FH₃¹¹⁺ as an irregular cluster: a two-sided bound from Temple's inequality, with the next level bounded by Sturmians

An electron moves around these fixed nuclei, with positions (x, y, z) in bohr:
  1: charge 9 at (0, 0, 0)
  2: charge 1 at (0.12, 0.34, 0.08)
  3: charge 1 at (0.41, 0.33, −0.04)
  4: charge 1 at (−0.25, 0.41, −0.03)
E is the ground-state energy. In atomic units, without the constant repulsion between the nuclei, H = −∇²/2 + V, where V is the sum over the nuclei of −(charge)/(distance from the nucleus). Write Δ for ∇².
A variational calculation with many Gaussians gives E ≈ −47.222 (computed). It guides the search, but the proof does not rely on it. The task is to bound E from both sides, without a basis set. Proved bounds are rounded outwards at each step, and the window comes from the printed bounds.

Let E₁ be the next level. On these states (H − E)(H − E₁) ≥ 0, as no level lies between. For a trial state with mean ⟨H⟩ < E₁ and variance σ² = ⟨H²⟩ − ⟨H⟩², that gives
  ⟨H⟩ − σ²/(E₁ − ⟨H⟩) ≤ E ≤ ⟨H⟩ (Temple's inequality).
E₁ may be replaced by a proved lower bound that is still above ⟨H⟩, but not by a variational estimate, which is too high. So first bound E₁ from below.

Let T = (k² − ∇²)/2. By the Birman–Schwinger principle, H has as many levels below −k²/2 as −kT⁻¹V has eigenvalues above k. For one nucleus of charge Z, that operator's eigenvalues are Z/n, and its eigenfunctions are the Sturmians of shell n, which are hydrogen-like orbitals that all have the exponent k. Keep the shells n ≤ N on each nucleus, and raise its other eigenvalues to Z/(N + 1). In the inner product ⟨f|T|g⟩, that gives
  −kT⁻¹V ≤ C + F,
where the number C is the sum of Z/(N + 1) over the nuclei, and F is the sum of Z(1/n − 1/(N + 1)) times the projection on each shell that is kept. F has finite rank, so its eigenvalues are those of a small matrix of the Sturmians' overlaps. These are polynomials times exponentials, such as (1 + kR) exp(−kR) for two 1s Sturmians a distance R apart. If C plus F's second largest eigenvalue on these states is at most k, then E₁ ≥ −k²/2. Here are the smallest such k, rounded up, as shells are added:
  N | size of the matrix | C | k | F's two largest eigenvalues | −k²/2, rounded down
  1 | 4 | 6.000 | 6.68 | 4.578, 0.675 | −23
  2 | 20 | 4.000 | 6.17 | 6.297, 2.161 | −20
One more step, not shown, raises the bound by less than 5% of its distance from the computed E, so it is not kept. At k = 6.17, the condition was verified in interval arithmetic, which proves E₁ ≥ −20.

Terms that are alike share a coefficient, and are written as sums:
  Σ is over all the nuclei
  Σ_A is over nucleus 1
  Σ_K is over the pair (2, 3), 0.31 apart
  Σ_L is over the pair (1, 2), 0.37 apart
  Σ_M is over the pair (2, 4), 0.39 apart
  Σ_N is over the pair (1, 4), 0.48 apart
  Σ_O is over the pair (1, 3), 0.53 apart
Inside a sum, a is the electron's distance from the first nucleus and b from the second. So |∇a| = 1 and Δa = 2/a, and c = ∇a·∇b is the cosine of the angle between the directions to the two nuclei. Also r² = x² + y² + z².

Now take ψ = P, with P a combination of Slater-like functions, so that Hψ = VP − ΔP/2. The variance is the mean square of Hψ/ψ − ⟨H⟩, the deviation of the local energy. The tables of regions show where that is large, but do not steer the search. Each round scans a fixed list of functions, with exponents and constants sized from the variational calculation, skipping any that are nearly combinations of those in use. Of the candidates that do not raise ⟨H⟩ too far, it keeps the one that gives the least σ². The others shown are sampled afterwards, favouring a low σ² or ⟨H⟩ but leaving out near-ties with the one kept. These rounds are only computed, and the last state is then treated rigorously.

Using the computed E, draw an exponent at random near 0.9√(−2E), and round it. Start with equal orbitals on all the nuclei, P = Σ(exp(−9a)).
Then ⟨H⟩ ≈ −19.04 and σ² ≈ 2900. As ⟨H⟩ is above −20, this gives no lower bound yet.

Round 1. The variance comes from these regions:
  region | probability | share of σ² | mean deviation there
  within 0.1 of nucleus 1 | 5% | 3% | −41
  within 0.1 of nucleus 2 | 7% | 26% | 60
  within 0.1 of nucleus 3 | 5% | 29% | 80
  within 0.1 of nucleus 4 | 5% | 29% | 90
  in between | 70% | 11% | −13
  over 0.3 from every nucleus | 8% | 2% | −23
Some of the candidates have these Laplacians:
  f = Σ_O(exp(−9a)/(0.5 + b)), Δf = Σ_O((−18/(a(0.5 + b)) + 81/(0.5 + b) − 2/(b(0.5 + b)²) + 18c/(0.5 + b)² + 2/(0.5 + b)³) exp(−9a)).
  f = Σ_L(b exp(−9a)), Δf = Σ_L((2/b − 18b/a + 81b − 18c) exp(−9a)).
  f = Σ_A(exp(−30a)), Δf = Σ_A((900 − 60/a) exp(−30a)).
  f = Σ_K((b² − a²) exp(−30b)), Δf = Σ_K((60a²/b − 180b − 900a² + 120ac + 900b²) exp(−30b)).
With the coefficients that minimize σ² for each of the 90 candidates, the results include:
  function | its coefficient | ⟨H⟩ | σ²
  Σ_O(exp(−9a)/(0.5 + b)) | 250 | −46.92 | 21.1
  Σ_L(b exp(−9a)) | 170 | −43.81 | 187
  Σ_A(exp(−30a)) | no gain (meaning under about 1%)
  Σ_K((b² − a²) exp(−30b)) | 3.8 | −20.04 | 2370
Keep Σ_O(exp(−9a)/(0.5 + b)). Rounded, P = Σ(exp(−9a)) + 300 Σ_O(exp(−9a)/(0.5 + b)).
Then ⟨H⟩ ≈ −46.92 and σ² ≈ 21. Temple's correction is about 21/27 ≈ 0.78.

Round 2. The variance comes from these regions:
  region | probability | share of σ² | mean deviation there
  within 0.1 of nucleus 1 | 27% | 30% | 0.4
  within 0.1 of nucleus 2 | under 0.5% | 1% | −5
  within 0.1 of nucleus 3 | under 0.5% | 1% | 23
  over 0.3 from every nucleus | 6% | 2% | −1.9
  elsewhere | 67% | 66% | within ±0.05
Some of the candidates have these Laplacians:
  f = Σ_O(b exp(−9a)), Δf = Σ_O((2/b − 18b/a + 81b − 18c) exp(−9a)).
  f = exp(−9√(0.02 + r²)), Δf = (81r²/(0.02 + r²) + 9r²/((0.02 + r²)√(0.02 + r²)) − 27/√(0.02 + r²)) exp(−9√(0.02 + r²)).
With the coefficients that minimize σ² for each of the 89 candidates, the results include:
  function | its coefficient | ⟨H⟩ | σ²
  Σ_O(b exp(−9a)) | 190 | −47.184 | 2.04
  Σ_L(b exp(−9a)) | 140 | −47.078 | 9.00
  exp(−9√(0.02 + r²)) | 9.9 | −46.935 | 20.4
Keep Σ_O(b exp(−9a)). Rounded, P = Σ(exp(−9a)) + 260 Σ_O(exp(−9a)/(0.5 + b)) + 200 Σ_O(b exp(−9a)).
Then ⟨H⟩ ≈ −47.182 and σ² ≈ 2.1. Temple's correction is about 2.1/27 ≈ 0.078.

Round 3. The variance comes from these regions:
  region | probability | share of σ² | mean deviation there
  within 0.1 of nucleus 1 | 27% | 5% | −0.3
  within 0.1 of nucleus 2 | under 0.5% | 8% | −8
  within 0.1 of nucleus 3 | under 0.5% | 5% | 17
  over 0.3 from every nucleus | 7% | 18% | 1.7
  elsewhere | 66% | 64% | within ±0.05
Some of the candidates have these Laplacians:
  f = Σ_K(exp(−7.2a − 1.8b)), Δf = Σ_K((−14.4/a − 3.6/b + 3.24(17 + 8c)) exp(−7.2a − 1.8b)).
  f = y exp(−9√(0.05 + r²))/(0.05 + r²), Δf = (−45y/((0.05 + r²)√(0.05 + r²)) − 10y/(0.05 + r²)² + 81r²y/(0.05 + r²)² + 45r²y/((0.05 + r²)²√(0.05 + r²)) + 8r²y/(0.05 + r²)³) exp(−9√(0.05 + r²)).
  f = z exp(−15√(0.02 + r²)), Δf = (225r²z/(0.02 + r²) + 15r²z/((0.02 + r²)√(0.02 + r²)) − 75z/√(0.02 + r²)) exp(−15√(0.02 + r²)).
  f = Σ_N(exp(−7.2a − 1.8b)), Δf = Σ_N((−14.4/a − 3.6/b + 3.24(17 + 8c)) exp(−7.2a − 1.8b)).
  f = z² exp(−15√(0.05 + r²)), Δf = (2 + 225r²z²/(0.05 + r²) + 15r²z²/((0.05 + r²)√(0.05 + r²)) − 105z²/√(0.05 + r²)) exp(−15√(0.05 + r²)).
With the coefficients that minimize σ² for each of the 88 candidates, the results include:
  function | its coefficient | ⟨H⟩ | σ²
  Σ_K(exp(−7.2a − 1.8b)) | 12 | −47.187 | 1.86
  y exp(−9√(0.05 + r²))/(0.05 + r²) | 12 | −47.198 | 1.49
  z exp(−15√(0.02 + r²)) | no gain
  Σ_N(exp(−7.2a − 1.8b)) | 20 | −47.192 | 1.84
  Σ_L(b exp(−9a)) | −99 | −47.203 | 1.26
  z² exp(−15√(0.05 + r²)) | no gain
Keep Σ_L(b exp(−9a)). Rounded, P = Σ(exp(−9a)) + 270 Σ_O(exp(−9a)/(0.5 + b)) + 270 Σ_O(b exp(−9a)) − 100 Σ_L(b exp(−9a)).
Then ⟨H⟩ ≈ −47.204 and σ² ≈ 1.3. Temple's correction is about 1.3/27 ≈ 0.048.

Round 4. The variance comes from these regions:
  region | probability | share of σ² | mean deviation there
  within 0.1 of nucleus 1 | 27% | 16% | within ±0.05
  within 0.1 of nucleus 2 | under 0.5% | 6% | −6
  within 0.1 of nucleus 3 | under 0.5% | 7% | 15
  within 0.1 of nucleus 4 | under 0.5% | 1% | −3
  in between | 66% | 53% | −0.1
  over 0.3 from every nucleus | 7% | 17% | 1.0
Some of the candidates have these Laplacians:
  f = Σ_M(exp(−4.5a − 4.5b)), Δf = Σ_M((−9/a − 9/b + 40.5(1 + c)) exp(−4.5a − 4.5b)).
  f = Σ_N((a² − b²) exp(−30a)), Δf = Σ_N((−180a + 60b²/a + 900a² − 900b² + 120bc) exp(−30a)).
  f = x exp(−9√(0.02 + r²))/(0.02 + r²), Δf = (−45x/((0.02 + r²)√(0.02 + r²)) − 10x/(0.02 + r²)² + 81r²x/(0.02 + r²)² + 45r²x/((0.02 + r²)²√(0.02 + r²)) + 8r²x/(0.02 + r²)³) exp(−9√(0.02 + r²)).
  f = Σ_O(exp(−9a − 4.5b)), Δf = Σ_O((−18/a − 9/b + 101.25 + 81c) exp(−9a − 4.5b)).
  f = Σ_M(exp(−7.5a − 7.5b)), Δf = Σ_M((−15/a − 15/b + 112.5(1 + c)) exp(−7.5a − 7.5b)).
  f = Σ_L(exp(−4.5a − 9b)), Δf = Σ_L((−9/a − 18/b + 101.25 + 81c) exp(−4.5a − 9b)).
With the coefficients that minimize σ² for each of the 87 candidates, the results include:
  function | its coefficient | ⟨H⟩ | σ²
  Σ_M(exp(−4.5a − 4.5b)) | 100 | −47.208 | 1.01
  Σ_N((a² − b²) exp(−30a)) | no gain
  x exp(−9√(0.02 + r²))/(0.02 + r²) | no gain
  Σ_O(exp(−9a − 4.5b)) | −180 | −47.209 | 0.807
  Σ_M(exp(−7.5a − 7.5b)) | 74 | −47.206 | 1.11
  Σ_L(exp(−4.5a − 9b)) | 17 | −47.203 | 1.14
Keep Σ_O(exp(−9a − 4.5b)). Rounded, P = Σ(exp(−9a)) + 240 Σ_O(exp(−9a)/(0.5 + b)) + 150 Σ_O(b exp(−9a)) − 60 Σ_L(b exp(−9a)) − 200 Σ_O(exp(−9a − 4.5b)).
Then ⟨H⟩ ≈ −47.207 and σ² ≈ 0.83. Temple's correction is about 0.83/27 ≈ 0.031.
One more round finds a smaller σ², but it is below the search's preset floor on σ², so that state is not kept, and the search stops.

For the last state kept, integration with interval arithmetic on boxes, with separate bounds at the nuclei and far away, gives −47.2091 ≤ ⟨H⟩ ≤ −47.2042 and σ² ≤ 0.834. Temple's correction is at most 0.834/27.2 ≤ 0.0307, which proves −47.2398 ≤ E ≤ −47.2042, a window of 0.036.